Lower bounds from spin-reflection positivity for an acyclic C₁₁H₁₃ radical in the Hubbard model

The molecule is C₁₁H₁₃, with the SMILES [CH2]C(=C)C(=C)C(=C)C(=C)C=C. Its 11 carbons, numbered in that order, have one π orbital each, and the 10 bonds are 1–2–3, 4–5, 6–7, 8–9, 10–11, 2–4, 4–6, 6–8 and 8–10. The Hamiltonian is H = −t Σ hᵢⱼ + U Σ nᵢ↑nᵢ↓, where hᵢⱼ = Σσ (c†ᵢσ cⱼσ + h.c.) hops along a bond. Here t = 1 and U = 1, so energies are in units of t.

E(M) is the lowest energy of this finite lattice model with 11 π electrons and Sᶻ = M, that is, with total spin at least M. We certify these energies and the spin gap.

Bounds are rounded outwards (lower ones down, upper ones up), unless marked ≈. Differences and percentages come from the printed numbers, and errors marked < are rounded up.

Atoms 1, 3, 4, 7, 8 and 11 form one sublattice, against five in the other, and we start from half the difference, M = 1/2. Exchange particles and holes for the down spins, with a sign on one sublattice. A state becomes a 462×462 matrix W, indexed by the occupations a of six up electrons and b of six down holes. H acts as L(W) = TW + WT + D∘W, where T is the spinless hopping, ∘ multiplies entries, and D(a, b) = 6 − a·b. The cross term is minus a Gram matrix.

Replacing a Hermitian W by |W| can't raise that term and changes no other, so some lowest state has W₀ ⪰ 0 (Lieb). If W ≻ 0 and L(W) ⪰ eW, then E(1/2) tr(W₀W) = tr(W₀L(W)) ≥ e tr(W₀W). This matrix form of Barta's bound needs only 462×462 factorizations for 213,444 amplitudes. The Hückel levels are ±2.2318, ±1.7441, ±1.1375, ±0.6804, ±0.4695 and 0. W = 1 has L(W) = 2T, so the lowest six give e ≈ 2×(−6.2633) = −12.5266. The best determinant found gives −9.91872 and a converged Lanczos vector −10.15526. Errors below are measured from the latter, as shares of the correlation energy between the two, 0.23654.

The matrix exp(−βT) is a projected spin-density-wave state, and multiplying its entries by exp(−gD), a Gutzwiller factor, keeps it positive. With tr W² = 1 and δ = 10⁻⁷ added to the diagonal, the largest e and the Rayleigh quotient bracket E(1/2) (a dash is below −100):

β | g = 0 | g = 0.05 | g = 0.1 | g = 0.2 | g = 0.3
0.3 | [−11.3, −5.4] | [−11.3, −5.2] | [−11.4, −5.0] | [−11.5, −4.6] | [−11.5, −4.3]
0.5 | [−10.82, −7.4] | [−10.87, −7.2] | [−10.92, −7.1] | [−11.01, −6.7] | [−11.10, −6.3]
0.7 | [−10.57, −8.5] | [−10.60, −8.4] | [−10.65, −8.3] | [−10.74, −8.0] | [−10.84, −7.6]
1.5 | [–, −9.74] | [−31, −9.77] | [−14.3, −9.77] | [−10.32, −9.72] | [−10.41, −9.57]
3 | [–, −9.90] | [−50, −9.98] | [−27, −10.03] | [−14.5, −10.079] | [−13.0, −10.02]
10 | [–, −9.90] | [–, −9.99] | [–, −10.055] | [−85, −10.114] | [−67, −10.078]

The best lower bound here, at β = 1.5 and g = 0.2, errs by 70%, and the best upper bound, at β = 10 and g = 0.2, by 17%. The latter state's own lower bound is worse than that of W = 1. Lanczos vectors grown from W = 1 needn't be positive, so δ is tuned for their lower bounds.

steps | least eigenvalue of W | δ | E(1/2) ≥ | error | E(1/2) ≤ | error
4 | −0.04 | 0.1 | −11.18 | 433% | −7.977 | 921%
8 | −0.01 | 0.1 | −10.46 | 129% | −9.834 | 136%
12 | −0.03 | 0.3 | −10.90 | 315% | −10.112 | 18%
16 | −0.009 | 0.1 | −11.37 | 514% | −10.1528 | 1.0%
24 | −2×10⁻⁴ | 0.003 | −11.34 | 501% | −10.15526 | <0.005%

After 79 Lanczos steps, W's eigenvalues begin 0.965, 0.148, 0.122, 0.099 and 0.094, and 42 of the 462 are below 10⁻⁷. With δ = 10⁻⁹ it proves −10.15527 ≤ E(1/2) ≤ −10.15526, in 2.7 s. Other sectors go the same way.

M | size of W | free electrons | E(M) ≥ | E(M) ≤ | E(M) − E(M − 1)
1/2 | 462 | −12.5266 | −10.1553 | −10.1552 | –
3/2 | 330 | −11.5876 | −9.3990 | −9.3989 | [0.7562, 0.7564]
5/2 | 165 | −10.2268 | −8.3726 | −8.3725 | [1.0263, 1.0265]
7/2 | 55 | −7.9518 | −6.5615 | −6.5614 | [1.8110, 1.8112]
9/2 | 11 | −4.4636 | −3.6737 | −3.6736 | [2.8877, 2.8879]
11/2 | 1 | 0.0000 | 0.0000 | 0.0000 | [3.6736, 3.6737]

So the ground state is a doublet, and the lowest state of higher spin is 0.7562 to 0.7564 above it, against 0.9390 for free electrons.